An exciton on an ionized donor in a trap: a lower bound from the local energy, built term by term

Particles 1 and 2 move with masses 1 and 1 and charges −1 and 1, around a fixed particle 3 of charge 1. The distances of 1 and 2 from 3 are a and b, and from each other u. Throughout, ∇² stands for Σ∇ᵢ²/mᵢ and ∇f·∇g for Σ∇ᵢf·∇ᵢg/mᵢ, summed over the moving particles. Harmonic traps of frequencies 2 and 0.6 pull 1 and 2 towards 3. E is the ground-state energy. In units with ħ = 1, in which the Coulomb energy of unit charges at unit distance is 1,
  H = −∇²/2 + V, with V = −1/a + 1/b − 1/u + 2a² + 9b²/50.
A large variational calculation gives E ≈ 2.16510 (computed). The task is to prove a lower bound without a basis set.

The configurations are |a − b| ≤ u ≤ a + b. The cosines of the triangle's angles at 1, 2 and 3 are c₁ = (a² + u² − b²)/(2au), c₂ = (b² + u² − a²)/(2bu) and c = (a² + b² − u²)/(2ab). The lowest state is unique and has no nodes, so it is a function of a, b and u. With Δ = ∇²,
  |∇a|² = 1, |∇b|² = 1, |∇u|² = 2, ∇a·∇b = 0, ∇a·∇u = c₁, ∇b·∇u = c₂, Δa = 2/a, Δb = 2/b, Δu = 4/u.

The local energy of φ = exp(−S) is
  W = Hφ/φ = V + ΔS/2 − |∇S|²/2.
For any state ψ of this form, integration by parts gives ⟨ψ|H − W|ψ⟩ = ∫|∇ψ − ψ∇φ/φ|²/2 ≥ 0, so E ≥ inf W (Barta's inequality). Here S must be finite inside the region. It may have cusps, but no kink across a surface, which would add a delta function to W. W is concave in the coefficients of S, so optimizing them is a convex problem with one constraint for each configuration, and only a few constraints are active. Adding a multiple of f to S changes W at the rate Δf/2 − ∇S·∇f. It can raise the best bound by at most its coefficient times the sum of these rates, weighted by the active constraints' Lagrange multipliers. Limits are for ε → 0⁺. Where W diverges, the constraint is that its leading coefficient is not negative, and the rates are those of that coefficient. The rates use the printed coefficients. Multipliers and optimized values are only computed. The multipliers add up to 1, apart from those where W diverges, and negligible ones are left out. “Proved” means that W ≥ the bound, with its denominators cleared, was verified rigorously for all configurations by Bernstein subdivision. Proved bounds are rounded down, and the gaps and their percentages come from the bounds and E as printed.

Start with S = αa + βb + γu + δa² + ηb², for which
  W = (α − 1)/a + (β + 1)/b + (2γ − 1)/u − γ² + 3δ + 3η + 2a² + 9b²/50 − (α + 2δa)²/2 − (β + 2ηb)²/2 − γc₁(α + 2δa) − γc₂(β + 2ηb).
With η = 0.3, δ = 0.6, γ = 0.5, β = −0.64 and α = 1, E ≥ 1.28 is proved, which leaves a gap of 0.89 to the computed E.
At the optimum, the active constraints are:
  (1) a = 0.65, b = 1.9, u = 2.55 (in line on opposite sides of 3): multiplier 0.85
  (2) a = 0.73, b = 0.61, u = 0.12 (in line on the same side of 3): multiplier 0.15
  (3) a = ε, b = 1 + ε, u = 1 (particle 1 at 3, in line on the same side of 3): εW → α − 1, multiplier 0.75

Each new term comes from a scan of simple ones, with constants sized from the variational wave function. Every candidate in turn is added, with all the coefficients roughly optimized, and one is picked by how much of the gap it closes, with a penalty for a long Δf. The other candidates shown are sampled afterwards, favouring those that gain, but leaving out any that beat it or nearly tie. Pairs of the candidates shown are tried too, though some may be skipped. A pair is kept only if it looks clearly better than those tried that include the term picked and have no tiny coefficient. The search also tries dropping a term that it added earlier, or changing any constant in it. These tries are reported only when they are adopted.

Round 1. About 190 candidates are tried for a term ζf, including these:
  f = ln(2 + u), Δf = 4/(u(2 + u)) − 2/(2 + u)².
  f = b²/(1 + a + b + u), Δf = 6/(1 + a + b + u) − 2b²/(a(1 + a + b + u)²) − 4b²/(u(1 + a + b + u)²) − 2b(3 + 2c₂)/(1 + a + b + u)² + 4b²(2 + c₁ + c₂)/(1 + a + b + u)³.
  f = u², Δf = 12.
  f = ln(10 + a² + u²), Δf = 2(90 + 5a² + 2b² + 3u²)/(10 + a² + u²)².
With all the coefficients optimized again:
  f | rates at (1), (2), (3) | weighted sum | best ζ | bound
  ln(2 + u) | −0.60, 6.2, 0 | 0.42 | 2.1 | 1.83
  b²/(1 + a + b + u) | 0.15, 0.79, −0.11 | 0.16 | no gain (meaning under about 1% of what is left to gain)
  u² | −11, 5.2, 0 | −8.6 | −0.11 | 1.79
  ln(10 + a² + u²) | −0.75, 0.44, 0 | −0.57 | −1.5 | 1.86
Keep ln(10 + a² + u²), so that S = αa + βb + γu + δa² + ηb² + ζ ln(10 + a² + u²).
With ζ = −1.5, η = 0.28, δ = 0.78, γ = 0.56, β = −0.09 and α = 1, E ≥ 1.86 is proved, which leaves a gap of 0.31.
At the optimum, the active constraints are:
  (1) a = 0.6, b = 1.32, u = 1.48 (93° apart as seen from 3): multiplier 0.85
  (2) a = 1.16, b = 0.89, u = 0.27 (in line on the same side of 3): multiplier 0.13
  (3) a = 1.3, b = 6.7, u = 8 (in line on opposite sides of 3): multiplier 0.02
  (4) a = ε, b = 1 + ε, u = 1 (particle 1 at 3, in line on the same side of 3): εW → α − 1, multiplier 0.52

Round 2. About 180 candidates are tried for a term κf, including these:
  f = 1/(5 + a + b), Δf = −2/(a(5 + a + b)²) − 2/(b(5 + a + b)²) + 4/(5 + a + b)³.
  f = au/(a + b + u), Δf = (a⁴ + 4a³b − 2a³u + 4a²b² − a²u² − 2ab²u − b⁴ + 3b²u² + 2bu³)/(abu(a + b + u)²).
  f = a²/(1 + b + u)², Δf = 6/(1 + b + u)² − 4a²/(b(1 + b + u)³) − 8a²/(u(1 + b + u)³) − 8ac₁/(1 + b + u)³ + 6a²(3 + 2c₂)/(1 + b + u)⁴.
  f = b/(1 + a + u), Δf = 2/(b(1 + a + u)) − 2b/(a(1 + a + u)²) − 4b/(u(1 + a + u)²) − 2c₂/(1 + a + u)² + 2b(3 + 2c₁)/(1 + a + u)³.
  f = ln(5 + a + u), Δf = 2/(a(5 + a + u)) + 4/(u(5 + a + u)) − (3 + 2c₁)/(5 + a + u)².
  f = ln(1 + a² + u²), Δf = 2(9 + 5a² + 2b² + 3u²)/(1 + a² + u²)².
  f = bu/(1 + b + u), Δf = 4b/(u(1 + b + u)) + 2u/(b(1 + b + u)) + 2c₂/(1 + b + u) − 2b(4 + c₂)/(1 + b + u)² − 2u(2 + c₂)/(1 + b + u)² + 2bu(3 + 2c₂)/(1 + b + u)³.
With all the coefficients optimized again:
  f | rates at (1), (2), (3), (4) | weighted sum | best κ | bound
  1/(5 + a + b) | 0.0123, 0.0244, 0.0376, −0.0278 | −0.000077 | no gain
  au/(a + b + u) | −0.19, 1.7, −1.3, 0.5 | 0.29 | 0.41 | 1.97
  a²/(1 + b + u)² | 0.063, −2.6, −0.013, 0 | −0.28 | −0.18 | 1.90
  b/(1 + a + u) | 0.15, 0.64, 0.25, −0.25 | 0.086 | 0.38 | 1.89
  ln(5 + a + u) | −0.136, 0.282, −0.664, 0.167 | −0.0054 | no gain
  ln(1 + a² + u²) | −0.50, −0.56, −1.8, 0 | −0.53 | −0.13 | 1.92
  bu/(1 + b + u) | −0.17, 1.0, −2.5, 0 | −0.065 | −0.097 | 1.87
Keep au/(a + b + u), so that S = αa + βb + γu + δa² + ηb² + ζ ln(10 + a² + u²) + κau/(a + b + u).
With κ = 0.4, ζ = −0.8, η = 0.29, δ = 0.78, γ = 0.34, β = −0.14 and α = 0.803, E ≥ 1.965 is proved, which leaves a gap of 0.20.
At the optimum, the active constraints are:
  (1) a = 0.68, b = 1.34, u = 1.44 (84° apart as seen from 3): multiplier 0.94
  (2) a = 1.17, b = 0.89, u = 0.28 (in line on the same side of 3): multiplier 0.03
  (3) a = 1.2, b = 5.3, u = 6.5 (in line on opposite sides of 3): multiplier 0.03
  (4) a = ε, b = 1 + ε, u = 1 (particle 1 at 3, in line on the same side of 3): εW → α + κ/2 − 1, multiplier 0.44
  (5) a = 0.8ε, b = 1.8ε, u = ε (both at 3, in line on the same side of 3): εW → 5α/4 + 5β/9 + 2γ + 1307κ/5832 − 61/36, multiplier 0.15

Round 3. About 180 candidates are tried for a term νf, including these:
  f = (b − u)²/(10 + b + u)³, Δf = 4(b − u)/(b(10 + b + u)³) − 8(b − u)/(u(10 + b + u)³) + 2(3 − 2c₂)/(10 + b + u)³ − 6(b − u)²/(b(10 + b + u)⁴) − 12(b − u)²/(u(10 + b + u)⁴) + 12(b − u)/(10 + b + u)⁴ + 12(3 + 2c₂)(b − u)²/(10 + b + u)⁵.
  f = ln(0.5 + u), Δf = 4/(u(0.5 + u)) − 2/(0.5 + u)².
  f = (u − a)²/(2 + a + u)³, Δf = −4(u − a)/(a(2 + a + u)³) + 8(u − a)/(u(2 + a + u)³) + 2(3 − 2c₁)/(2 + a + u)³ − 6(u − a)²/(a(2 + a + u)⁴) − 12(u − a)²/(u(2 + a + u)⁴) − 12(u − a)/(2 + a + u)⁴ + 12(3 + 2c₁)(u − a)²/(2 + a + u)⁵.
  f = au/(1 + a + u), Δf = 4a/(u(1 + a + u)) + 2u/(a(1 + a + u)) + 2c₁/(1 + a + u) − 2a(4 + c₁)/(1 + a + u)² − 2u(2 + c₁)/(1 + a + u)² + 2au(3 + 2c₁)/(1 + a + u)³.
  f = (a − b)²/(1 + a + b), Δf = 4(a − b)/(a(1 + a + b)) − 4(a − b)/(b(1 + a + b)) + 4/(1 + a + b) − 2(a − b)²/(a(1 + a + b)²) − 2(a − b)²/(b(1 + a + b)²) + 4(a − b)²/(1 + a + b)³.
  f = a²/(0.5 + a), Δf = 6/(0.5 + a) − 6a/(0.5 + a)² + 2a²/(0.5 + a)³.
With all the coefficients optimized again:
  f | rates at (1), (2), (3), (4), (5) | weighted sum | best ν | bound
  (b − u)²/(10 + b + u)³ | 0.00055, 0.0010, −0.00043, 0, 0 | 0.00053 | 11 | 1.974
  ln(0.5 + u) | −0.41, 3.6, −0.84, 0, 4 | 0.30 | 0.14 | 1.989
  (u − a)²/(2 + a + u)³ | 0.037, −0.19, 0.041, −0.11, 0 | −0.018 | no gain
  au/(1 + a + u) | −0.35, 1.4, −1.6, 0.5, 0 | −0.12 | no gain
  (a − b)²/(1 + a + b) | 0.93, 0.052, 1.0, −1.3, 0 | 0.33 | no gain
  a²/(0.5 + a) | −0.27, −1.9, −1.9, 0, 0 | −0.37 | −0.13 | 1.997
Keep a²/(0.5 + a), so that S = αa + βb + γu + δa² + ηb² + ζ ln(10 + a² + u²) + κau/(a + b + u) + νa²/(0.5 + a).
With ν = −0.1, κ = 0.42, ζ = −0.8, η = 0.28, δ = 0.836, γ = 0.34, β = −0.1 and α = 0.798, E ≥ 1.991 is proved, which leaves a gap of 0.17.
At the optimum, the active constraints are:
  (1) a = 0.57, b = 1.32, u = 1.43 (89° apart as seen from 3): multiplier 0.725
  (2) a = 1.27, b = 3.55, u = 4.82 (in line on opposite sides of 3): multiplier 0.1
  (3) a = 1.25, b = 0.93, u = 0.32 (in line on the same side of 3): multiplier 0.09
  (4) a = 0.16, b = 0.78, u = 0.62 (in line on the same side of 3): multiplier 0.08
  (5) a = 0.09, b = 0.19, u = 0.1 (in line on the same side of 3): multiplier 0.005

Round 4. About 180 candidates are tried for a term τf, including these:
  f = u²/(1 + a + b)², Δf = 12/(1 + a + b)² − 4u²/(a(1 + a + b)³) − 4u²/(b(1 + a + b)³) − 8u(c₁ + c₂)/(1 + a + b)³ + 12u²/(1 + a + b)⁴.
  f = ln(10 + a² + b²), Δf = 12/(10 + a² + b²) − 4a²/(10 + a² + b²)² − 4b²/(10 + a² + b²)².
  f = ln(2 + a + b − u), Δf = 2/(a(2 + a + b − u)) + 2/(b(2 + a + b − u)) − 4/(u(2 + a + b − u)) − 2(2 − c₁ − c₂)/(2 + a + b − u)².
  f = bu/(b + u), Δf = −2(a²bu − 2b⁴ − b³u − bu³ − u⁴)/(bu(b + u)³).
  f = ab/(3 + a + b + u), Δf = 2a/(b(3 + a + b + u)) + 2b/(a(3 + a + b + u)) − 2a(2 + c₂)/(3 + a + b + u)² − 4ab/(u(3 + a + b + u)²) − 2b(2 + c₁)/(3 + a + b + u)² + 4ab(2 + c₁ + c₂)/(3 + a + b + u)³.
  f = 1/(2 + a + u), Δf = −2/(a(2 + a + u)²) − 4/(u(2 + a + u)²) + 2(3 + 2c₁)/(2 + a + u)³.
  f = u²/(a + b), Δf = 12/(a + b) − 2u²/(a(a + b)²) − 2u²/(b(a + b)²) − 4u(c₁ + c₂)/(a + b)² + 4u²/(a + b)³.
With all the coefficients optimized again:
  f | rates at (1), (2), (3), (4), (5) | weighted sum | best τ | bound
  u²/(1 + a + b)² | 0.047, −0.40, 0.40, 1.2, 3.6 | 0.14 | 0.069 | 2.003
  ln(10 + a² + b²) | 0.12, −0.71, −0.17, 0.44, 0.57 | 0.039 | 0.96 | 2.023
  ln(2 + a + b − u) | −0.065, 0.33, −1.2, 0.73, −2.6 | −0.077 | −0.23 | 2.007
  bu/(b + u) | −0.16, −1.4, 0.51, 1.0, 7.4 | −0.093 | −0.072 | 2.001
  ab/(3 + a + b + u) | −0.065, −0.62, −0.24, 0.88, 0.65 | −0.057 | −0.19 | 2.003
  1/(2 + a + u) | 0.077, 0.12, 0.055, −1.1, −6.3 | −0.047 | −0.85 | 2.018
  u²/(a + b) | 0.34, −5.3, 1.9, 5.0, 21 | 0.39 | 0.033 | 2.003
Keep ln(10 + a² + b²), so that S = αa + βb + γu + δa² + ηb² + ζ ln(10 + a² + u²) + κau/(a + b + u) + νa²/(0.5 + a) + τ ln(10 + a² + b²).
With τ = 1, ν = −0.2, κ = 0.5, ζ = −1, η = 0.28, δ = 0.794, γ = 0.39, β = −0.346 and α = 0.815, E ≥ 2.019 is proved, which leaves a gap of 0.15.
At the optimum, the active constraints are:
  (1) a = 0.48, b = 1.5, u = 1.48 (78° apart as seen from 3): multiplier 0.72
  (2) a = 1.27, b = 0.81, u = 0.46 (in line on the same side of 3): multiplier 0.16
  (3) a = 1, b = 3, u = 4 (in line on opposite sides of 3): multiplier 0.11
  (4) a = 0.05, b = 0.15, u = 0.1 (in line on the same side of 3): multiplier 0.01

Round 5. About 170 candidates are tried for a term ξf, including these:
  f = b²/(1 + a + b + u).
  f = ab/(10 + a + b + u), Δf = 2a/(b(10 + a + b + u)) + 2b/(a(10 + a + b + u)) − 2a(2 + c₂)/(10 + a + b + u)² − 4ab/(u(10 + a + b + u)²) − 2b(2 + c₁)/(10 + a + b + u)² + 4ab(2 + c₁ + c₂)/(10 + a + b + u)³.
  f = ln(1 − a + b + u), Δf = −2/(a(1 − a + b + u)) + 2/(b(1 − a + b + u)) + 4/(u(1 − a + b + u)) − 2(2 − c₁ + c₂)/(1 − a + b + u)².
  f = ab/(3 + a + b + u).
With all the coefficients optimized again:
  f | rates at (1), (2), (3), (4) | weighted sum | best ξ | bound
  b²/(1 + a + b + u) | −0.099, 1.1, −0.11, 1.3 | 0.11 | 0.28 | 2.038
  ab/(10 + a + b + u) | 0.028, −0.0063, −0.30, 0.31 | −0.011 | no gain
  ln(1 − a + b + u) | −0.39, 4.8, −0.56, 3.5 | 0.46 | 0.20 | 2.079
  ab/(3 + a + b + u) | 0.035, −0.024, −0.44, 0.94 | −0.018 | no gain
Keep ln(1 − a + b + u), so that S = αa + βb + γu + δa² + ηb² + ζ ln(10 + a² + u²) + κau/(a + b + u) + νa²/(0.5 + a) + τ ln(10 + a² + b²) + ξ ln(1 − a + b + u).
With ξ = 0.2, τ = 1.7, ν = −0.4, κ = 0.2, ζ = −0.73, η = 0.28, δ = 0.77, γ = 0.27, β = −0.585 and α = 1.104, E ≥ 2.077 is proved, which leaves a gap of 0.088.

In all, S = 1.104a − 0.585b + 0.27u + 0.77a² + 0.28b² − 0.73 ln(10 + a² + u²) + 0.2au/(a + b + u) − 0.4a²/(0.5 + a) + 1.7 ln(10 + a² + b²) + 0.2 ln(1 − a + b + u)
gives E ≥ 2.077. The gap is 10% of the first one. Optimized, all the terms give 2.079, and leaving out one that was added earlier would give:
  without ln(10 + a² + u²): 1.967
  without au/(a + b + u): 2.054
  without a²/(0.5 + a): 1.987
  without ln(10 + a² + b²): 2.014